Is there a gap in a qutrit chain with the moves 001 ↔ 112 and 200 ↔ 201?

Each site of an infinite chain has the states |0⟩, |1⟩, |2⟩, and H = Σhᵢ, where hᵢ acts on 3 consecutive sites as P₁ + 2P₂ + P₃, with orthogonal projectors on
P₁: |001⟩ − 2|112⟩
P₂: |200⟩ − 2|201⟩
P₃: the span of |011⟩, |211⟩
Bound Δ, the infimum of the positive spectrum over all finite defects and domain walls between zero-energy states.

All bounds are rounded outwards (lower ones down, upper ones up). The percentage width comes from the printed bounds.

Up to period 3, the repeating patterns on which no term acts are 0, 1, 2, 01, 02, 12, 021, 022 and 122.

Upper bounds. H maps a finite defect in such patterns only to other shapes and positions of it, and any positive level among these is at least Δ. A search of hundreds of defects for low levels gave these examples:
- …111 21 222…, …111 0011 222… and …111 00001 222… form a closed class, which stays in place. On it 5H = [[4,−2,0], [−2,10,−2], [0,−2,1]]. Here the lowest level is at most 0.1040, a root of 25x³ − 75x² + 46x − 4.
- …222 11 222…, …222 001 222…, …222 011 222…, …222 0001 222… and …222 0101 222… form a closed class, which stays in place. On it 5H = [[9,−2,0,0,0], [−2,3,−4,0,0], [0,−4,17,−2,0], [0,0,−2,3,−4], [0,0,0,−4,8]]. Here the lowest level is at most 0.08733.
- …111 211 222… belongs to a closed class of 10 shapes, which stays in place. Here the lowest level is at most 0.0701386.

On 4 sites, h₁+h₂ splits the strings on which it acts into connected classes:
0001 0112: [[1,−2], [−2,9]]/5, characteristic polynomial 5x² − 10x + 1, eigenvalues (5 − 2√5)/5, (5 + 2√5)/5
0010 1120 (and 2 more with this spectrum): [[1,−2], [−2,4]]/5, eigenvalues 0, 1
0011 1121: [[6,−2], [−2,4]]/5, characteristic polynomial 5x² − 10x + 4, eigenvalues (5 − √5)/5, (5 + √5)/5
0110 (and 7 more with this spectrum): 1
0200 0201 (and 4 more with this spectrum): [[2,−4], [−4,8]]/5, eigenvalues 0, 2
2001 2011 2112: [[3,−4,−2], [−4,13,0], [−2,0,9]]/5, characteristic polynomial 25x³ − 125x² + 163x − 31, eigenvalues 0.228, 1.87, 2.90

On 5 sites, h₁+h₂+h₃ has these lowest classes:
00001 00112 11212: [[1,−2,0], [−2,10,−2], [0,−2,4]]/5, characteristic polynomial 25x³ − 75x² + 46x − 4, eigenvalues 0.104, 0.701, 2.19
00010 01120 (and 4 more with this spectrum): [[1,−2], [−2,9]]/5, characteristic polynomial 5x² − 10x + 1, eigenvalues (5 − 2√5)/5, (5 + 2√5)/5
00011 01121 (and 1 more with this spectrum): [[6,−2], [−2,9]]/5, eigenvalues 1, 2
00100 00101 11200 11201: [[1,0,−2,0], [0,1,0,−2], [−2,0,6,−4], [0,−2,−4,12]]/5, characteristic polynomial x(x − 1)(5x² − 15x + 2), eigenvalues 0, (15 − √185)/10, 1, (15 + √185)/10
00110 11210 (and 1 more with this spectrum): [[6,−2], [−2,4]]/5, characteristic polynomial 5x² − 10x + 4, eigenvalues (5 − √5)/5, (5 + √5)/5
02001 02011 02112 (and 3 more with this spectrum): [[3,−4,−2], [−4,13,0], [−2,0,9]]/5, characteristic polynomial 25x³ − 125x² + 163x − 31, eigenvalues 0.228, 1.87, 2.90
20001 20012 20101 20112 21122: [[3,0,−4,−2,0], [0,3,0,−4,−2], [−4,0,8,0,0], [−2,−4,0,17,0], [0,−2,0,0,9]]/5, characteristic polynomial 625x⁵ − 5000x⁴ + 13350x³ − 13600x² + 3929x − 248, eigenvalues 0.0873, 0.323, 1.89, 2.03, …

Lower bounds. Let εₘ be the least nonzero level of m consecutive terms with open ends. Terms more than 2 apart commute, so their products are ≥ 0, and ‖h‖ ≤ 2. Squaring the block and adding its translates, as Knabe did, then gives Δ ≥ (mεₘ − 2² × 2)/(m − 2), which no length below makes positive. More flexibly, a semidefinite program makes Σᵢⱼhᵢhⱼ/(m − |i − j|) − γΣhᵢ/m + Y⊗1 − 1⊗Y ≥ 0 on the block, where Y acts on the excited states of m − 1 terms, within each class of strings that they connect. Over all translates Y cancels and only distant products are missing, so H² ≥ γH and Δ ≥ γ.
m | largest matrix | εₘ ≥ | in the class of | unknowns in Y | γ | seconds
3 | 5 | 0.0873 | 20001 | 28 | fails (≈ −0.85) | 0.04
4 | 6 | 0.0873 | 020001 | 139 | fails (≈ −0.42) | 0.1
5 | 10 | 0.0701 | 0010001 | 592 | 0.0482 | 2
6 | 15 | 0.0701 | 00100010 | 2350 | 0.0701385 | 11

What mattered at m = 5. Each version of that inequality is limited by a worst block state (uncertified), whose products at distance 0, 1, … add up to about the best γ, in units of its energy. With Y = 0 it has 38, 15, 32, 10, 5% of its energy on successive terms (averaged over degenerate states), whereas Y forces equal shares.
version | % of its energy in the leading parts of h | products by distance | γ
Y = 0 | P₁: 62, P₂: 38 | 1.385, ≈0, −2.051, ≈0, ≈0 | none
no products beyond distance 2 | P₁: 61, P₂: 25, P₃: 14 | 1.254, −0.385, −1.332 | none
full | P₁: 67, P₂: 19, P₃: 14 | 1.1887, −0.2581, −1.0053, 0.0936, 0.0294 | 0.0482

So 0.0701385 ≤ Δ ≤ 0.0701386, a width of under 0.001% of the upper bound.